Spin-3/2 Ising model on the triangular lattice, with J₁, J₂, h and D

The infinite triangular lattice consists of the integer points (x, y), with metric R² = x² + xy + y². Each site has a doubled spin S = ±1 or ±3, and H = Σ J SᵢSⱼ + Σ D Sᵢ² − Σ h Sᵢ, counting each pair once, with couplings labelled by symmetry class.

class | R² | example | pairs per site
1 | 1 | (0,0) to (1,0) | 3
2 | 3 | (0,0) to (1,1) | 3

Bound the ground-state energy per site, E₀, for (J₁, J₂, h, D) = (8, −3, 121, 16), (4, −1, 1, 4), (4, 1, 26, 6), (3, 1, 71, 1), (3, 2, 20, 4), (4, 1, 38, 3) and (−4, 3, 5, 3).

With spatial averages M = ⟨S⟩, Q = ⟨S²⟩ and C = ⟨SᵢSⱼ⟩, the energy per site is E = 3J₁C₁ + 3J₂C₂ − hM + DQ. An inequality that holds in every state of a small cluster can be averaged over all the cluster's symmetry images. That makes it a linear constraint on these moments in any configuration, periodic or not. Below, a, b, c, … are the values on a cluster's sites, in order, and brackets give the classes of their pairs. Each step adds a constraint that the last optimum violates, and minimizes E again. The steps were picked from a wider search, with the final certificate known.

For (8, −3, 121, 16), E = −121M + 16Q + 24C₁ − 9C₂. Term by term, E ≥ −644 at the moments (M, Q, C₁, C₂) = (3, 1, −9, 9).
On the site a (0,0), ⟨(a−2)²⟩ = 4 − 4M + Q ≥ 1, as the sum is odd, so L₁ = 3 − 4M + Q ≥ 0. It was −8 at the last optimum; now linear programming gives E ≥ −516 at (3, 9, −9, 9).
On (0,0), (1,0) [in class 1], (a+b−3)² ≥ 1 gives L₂ = 4 − 6M + Q + C₁ ≥ 0. It was −14; now E ≥ −701/3 at (2/3, 9, −9, 9).
On the sites of L₂, (a+b−1)² ≥ 1 gives L₃ = −2M + Q + C₁ ≥ 0. It was −4/3; now E ≥ −226 at (1, 9, −7, 9).
On the sites of L₂, −3a − 3b + ab ≥ −9 in all 4² states, so L₄ = 9 − 6M + C₁ ≥ 0. It was −4; now E ≥ −194 at (1, 5, −3, 9).
On (0,0), (1,1) [in class 2], (a−b+1)² ≥ 1 gives L₅ = Q − C₂ ≥ 0. It was −4; now E ≥ −158 at (1, 5, −3, 5).
On the equilateral triangle a (0,0), b (1,0), c (0,1) [all pairs in class 1], (a+b+c−4)² ≥ 1 gives L₆ = 5 − 8M + Q + 2C₁ ≥ 0. It was −4; now E ≥ −135 at (2, 5, 3, 5).
On the sites of L₆, (a+b+c−6)² ≥ 1 gives L₇ = 35 − 36M + 3Q + 6C₁ ≥ 0. It was −4; now E ≥ −400/3 at (5/3, 19/3, 1, 19/3).
The certificate is E + 400/3 = 10L₄ + 9L₅ + (23/4)L₆ + (5/12)L₇, in which no term is negative. From above, a search of periodic cells suggests S = −1 where x − y ≡ 0 mod 3; otherwise S = +3 (3-site √3×√3 cell). Per cell SᵢSⱼ sums to 9 over 9 and 57 over 9 pairs, which matches the optimum, so E₀ = −400/3.
Relative to the ordering energy (a uniformly random configuration’s energy minus this one’s), 80 + 400/3 = 640/3, the gap went 239%, 179%, 47%, 43%, 28%, 12%, 0.78%, 0, and dropping one constraint reopens it to 6.3% (L₄), 16% (L₅), 11% (L₆) or 0.78% (L₇). For general couplings the multipliers are 3J₁ − 6J₂ − 2D on L₄, −3J₂ on L₅, (18J₁ − h)/4 on L₆ and (12J₂ + h + 4D − 18J₁)/12 on L₇. Varying h alone, the proof holds for 116 ≤ h ≤ 144. Below 116 the structure is beaten by S = −3 where x − y ≡ 0 mod 3; otherwise S = +3 (3-site √3×√3 cell), with moments (1, 9, −3, 9).

For (4, −1, 1, 4), E = −M + 4Q + 12C₁ − 3C₂. With L₁ to L₇, E ≥ −102 at (−3, 3, −9, 3).
On the sites of L₂, (a+b+1)² ≥ 1 gives L₈ = 2M + Q + C₁ ≥ 0. It was −12; now E ≥ −272/3 at (−1/3, 9, −25/3, 9).
On the sites of L₆, (a+b+c)² ≥ 1 gives L₉ = −1 + 3Q + 6C₁ ≥ 0. It was −24; now E ≥ −131/3 at (2/3, 9, −13/3, 9).
On the sites of L₆, (a+b+c−2)² ≥ 1 gives L₁₀ = 1 − 4M + Q + 2C₁ ≥ 0. It was −4/3; now E ≥ −130/3 at (1/3, 9, −13/3, 9).
On the sites of L₆, ab + ac + bc ≥ −9 in all 4³ states, so L₁₁ = 3 + C₁ ≥ 0. It was −4/3; now E ≥ −30 at (1/3, 19/3, −3, 19/3).
The certificate is E + 30 = 3L₅ + (1/4)L₉ + (1/4)L₁₀ + 10L₁₁. Take S = −3 where x − y ≡ 0 mod 3; S = +3 for 1; otherwise S = +1 (3-site √3×√3 cell). Per cell SᵢSⱼ sums to −27 over 9 and 57 over 9 pairs, which matches the optimum, so E₀ = −30.
Relative to the ordering energy, 20 + 30 = 50, the gap went 144%, 121%, 27%, 27%, 0, and dropping one constraint reopens it to 16% (L₅), 4.0% (L₉), 0.67% (L₁₀) or 27% (L₁₁). For general couplings the multipliers are −3J₂ on L₅, (12J₂ − h + 4D)/12 on L₉, h/4 on L₁₀ and 3J₁ − 6J₂ − 2D on L₁₁. Varying h alone, the proof holds for 0 ≤ h ≤ 4. Above 4 the structure is beaten by S = −3 where x − y ≡ 0 mod 3; otherwise S = +3 (3-site √3×√3 cell), with moments (1, 9, −3, 9).

For (4, 1, 26, 6), E = −26M + 6Q + 12C₁ + 3C₂. With L₁ to L₁₁, E ≥ −35 at (1, 1, 1, −9).
On the sites of L₅, (a+b−1)² ≥ 1 gives L₁₂ = −2M + Q + C₂ ≥ 0. It was −10; now E ≥ −29 at (1, 9, −3, −7).
On the rhombus a (0,0), b (1,0), c (0,1), d (1,1) [ab, ac, bc, bd, cd in class 1; ad in 2], ⟨(a+b+c+d−3)²⟩ = 9 − 24M + 4Q + 10C₁ + 2C₂ ≥ 1, so L₁₃ = 4 − 12M + 2Q + 5C₁ + C₂ ≥ 0. It was −12; now E ≥ −23/3 at (1/3, 1, −1/3, −1/3).
On the sites of L₁₃, ⟨(a+b+c+d−1)²⟩ = 1 − 8M + 4Q + 10C₁ + 2C₂ ≥ 1, so L₁₄ = −4M + 2Q + 5C₁ + C₂ ≥ 0. It was −4/3; now E ≥ −7 at (1/2, 1, 0, 0).
The certificate is E + 7 = L₁₀ + L₁₂ + (3/2)L₁₃ + (1/2)L₁₄. Take S = −1 at (0,0); otherwise S = +1, with periods (2,0), (0,2) (4-site 2×2 cell). Per cell SᵢSⱼ sums to 0 over 12 and 0 over 12 pairs, which matches the optimum, so E₀ = −7.
Relative to the ordering energy, 30 + 7 = 37, the gap went 76%, 59%, 1.8%, 0, and dropping one constraint reopens it to 15% (L₁₂), 23% (L₁₃) or 1.8% (L₁₄). Dropping just L₁₀ costs nothing. As C₁ = −(1/3)L₁₀ − (1/3)L₁₂ + (1/12)L₁₃ + (1/4)L₁₄, any configuration within ε of E₀ has −(1/3)ε ≤ C₁ ≤ (1/2)ε.

For (3, 1, 71, 1), E = −71M + Q + 9C₁ + 3C₂. With L₁ to L₁₄, E ≥ −132 at (3, 9, 9, −3).
On the sites of L₅, −3a − 3b + ab ≥ −9 in all 4² states, so L₁₅ = 9 − 6M + C₂ ≥ 0. It was −12; now E ≥ −100 at (5/3, 19/3, 1, 1).
On the sites of L₁₃, ⟨(a+b+c+d−7)²⟩ = 49 − 56M + 4Q + 10C₁ + 2C₂ ≥ 1, so L₁₆ = 24 − 28M + 2Q + 5C₁ + C₂ ≥ 0. It was −4; now E ≥ −199/2 at (13/6, 19/3, 4, 4).
On the sites of L₁₃, ⟨(a+b+c+d−9)²⟩ = 81 − 72M + 4Q + 10C₁ + 2C₂ ≥ 1, so L₁₇ = 40 − 36M + 2Q + 5C₁ + C₂ ≥ 0. It was −4/3; now E ≥ −99 at (2, 7, 3, 3).
The certificate is E + 99 = (13/2)L₄ + (5/2)L₁₅ + (1/8)L₁₆ + (3/8)L₁₇. Take S = −1 at (0,0); otherwise S = +3, with periods (2,0), (0,2) (4-site 2×2 cell). Per cell SᵢSⱼ sums to 36 over 12 and 36 over 12 pairs, which matches the optimum, so E₀ = −99.
Relative to the ordering energy, 5 + 99 = 104, the gap went 32%, 0.96%, 0.48%, 0, and dropping one constraint reopens it to 5.0% (L₄), 17% (L₁₅), 0.48% (L₁₆) or 0.48% (L₁₇). The simpler choice of S = +3 everywhere has moments (3, 9, 9, 9), so the certificate's nonzero terms are L₁₆ = 12 and L₁₇ = 4, and it lies (1/8)·12 + (3/8)·4 = 3 above the lower bound.

For (3, 2, 20, 4), E = −20M + 4Q + 9C₁ + 6C₂. With L₁ to L₁₇, E ≥ −171/5 at (0, 9, −9/5, −9).
On the centred triangle a (1,−1), b (−1,0), c (0,0), d (0,1) [ac, bc, cd in 1; ab, ad, bd in 2], ⟨(a+b+c+d−1)²⟩ = 1 − 8M + 4Q + 6C₁ + 6C₂ ≥ 1, so L₁₈ = −4M + 2Q + 3C₁ + 3C₂ ≥ 0. It was −72/5; now E ≥ −174/11 at (21/22, 9, −16/11, −36/11).
On the centred triangle a (1,−1), b (−1,0), c (0,0), d (0,1), add these lines, whose means follow the arrows:
  −3(a + b + c + d) → −12M
  ac + bc + cd → 3C₁
  ab + ad + bd → 3C₂
Over 4⁴ states the least sum is −18, so L₁₉ = 6 − 4M + C₁ + C₂ ≥ 0. It was −28/11; now E ≥ −12 at (7/6, 13/3, 2/3, −2).
The certificate is E + 12 = (3/4)L₁₃ + (5/4)L₁₈ + (3/2)L₁₉. Take S = −3 at (0,0); S = −1 at (1,0); otherwise S = +3, with periods (2,0), (0,2) (4-site 2×2 cell). Per cell SᵢSⱼ sums to −24 over 12 and −24 over 12 pairs, and the moments are (1/2, 7, −2, −2), so E₀ = −12.
Relative to the ordering energy, 20 + 12 = 32, the gap went 69%, 12%, 0, and dropping one constraint reopens it to 9.4% (L₁₃), 24% (L₁₈) or 12% (L₁₉). The simpler choice of S = −3 where y ≡ 0 mod 2; otherwise S = +3 (2-site cell) has moments (0, 9, −3, −3), so the certificate's nonzero term is L₁₃ = 4, and it lies (3/4)·4 = 3 above the lower bound.

For (4, 1, 38, 3), E = −38M + 3Q + 12C₁ + 3C₂. With L₁ to L₁₉, E ≥ −37 at (5/4, 9, −3/2, 1/2).
On the sites of L₁₃, ⟨(a+b+c+d−5)²⟩ = 25 − 40M + 4Q + 10C₁ + 2C₂ ≥ 1, so L₂₀ = 12 − 20M + 2Q + 5C₁ + C₂ ≥ 0. It was −2; now E ≥ −35 at (1, 9, −2, 0).
On the rhombus a (0,0), b (1,0), c (0,1), d (1,1), add:
  −3(a + b + c + d) → −12M
  ab + ac + bc + bd + cd → 5C₁
  ad → C₂
Over 4⁴ states the least sum is −18, so L₂₁ = 18 − 12M + 5C₁ + C₂ ≥ 0. It was −4; now E ≥ −32 at (1, 7, −1, −1).
The certificate is E + 32 = (1/2)L₁₃ + (3/4)L₁₉ + L₂₀ + (3/4)L₂₁. Take S = −3 at (0,0); S = +1 at (1,0); otherwise S = +3, with periods (2,0), (0,2) (4-site 2×2 cell). Per cell SᵢSⱼ sums to −12 over 12 and −12 over 12 pairs, which matches the optimum, so E₀ = −32.
Relative to the ordering energy, 15 + 32 = 47, the gap went 11%, 6.4%, 0, and dropping one constraint reopens it to 2.1% (L₁₃), 2.1% (L₁₉), 4.3% (L₂₀) or 6.4% (L₂₁). For general couplings the multipliers are (6J₁ + 6J₂ − h + 4D)/8 on L₁₃, (15J₂ − 3J₁)/4 on L₁₉, (h − 6J₁ − 6J₂)/8 on L₂₀ and (3J₁ − 3J₂ − 2D)/4 on L₂₁. Varying h alone, the proof holds for 30 ≤ h ≤ 42. Below 30 the structure is beaten by S = −3 at (0,0); S = −1 at (1,0); otherwise S = +3, with periods (2,0), (0,2) (4-site 2×2 cell), with moments (1/2, 7, −2, −2). Above 42 it is beaten by S = −3 at (0,0); otherwise S = +3, with periods (2,0), (0,2) (4-site 2×2 cell), with moments (3/2, 9, 0, 0).

For (−4, 3, 5, 3), E = −5M + 3Q − 12C₁ + 9C₂. With L₁ to L₂₁, E ≥ −165 at (−3, 3, 9, −9).
On the sites of L₂, (a−b+1)² ≥ 1 gives L₂₂ = Q − C₁ ≥ 0. It was −6; now E ≥ −162 at (0, 9, 9, −9).
On (0,0), (1,0), (1,1) [ab, bc in 1; ac in 2], −ab + ac − bc ≥ −9 in all 4³ states, so L₂₃ = 9 − 2C₁ + C₂ ≥ 0. It was −18; now E ≥ −279/5 at (−9/5, 9/5, 9/5, −27/5).
On the sites of L₁₈, ⟨(a+b−c+d−1)²⟩ = 1 − 4M + 4Q − 6C₁ + 6C₂ ≥ 1, so L₂₄ = −2M + 2Q − 3C₁ + 3C₂ ≥ 0. It was −72/5; now E ≥ −261/7 at (9/7, 9, 27/7, −9/7).
On the sites of L₁₉, add:
  3c − 3(a + b + d) → −6M
  −(ac + bc + cd) → −3C₁
  ab + ad + bd → 3C₂
Over 4⁴ states the least sum is −18, so L₂₅ = 6 − 2M − C₁ + C₂ ≥ 0. It was −12/7; now E ≥ −36 at (0, 9, 3, −3).
The certificate is E + 36 = 3L₂₃ + (7/4)L₂₄ + (3/4)L₂₅ + (1/2)(9 − Q). Take S = −3 where y ≡ 0, 1 mod 4; otherwise S = +3 (4-site cell). Per cell SᵢSⱼ sums to 36 over 12 and −36 over 12 pairs, which matches the optimum, so E₀ = −36.
Relative to the ordering energy, 15 + 36 = 51, the gap went 253%, 247%, 39%, 2.5%, 0, and dropping one constraint reopens it to 41% (L₂₃), 39% (L₂₄) or 2.5% (L₂₅). As M = (1/4)L₂₄ − (3/4)L₂₅ + (1/2)(9 − Q), any configuration within ε of E₀ has −ε ≤ M ≤ ε.

The searches whose results were kept took 0.9 s.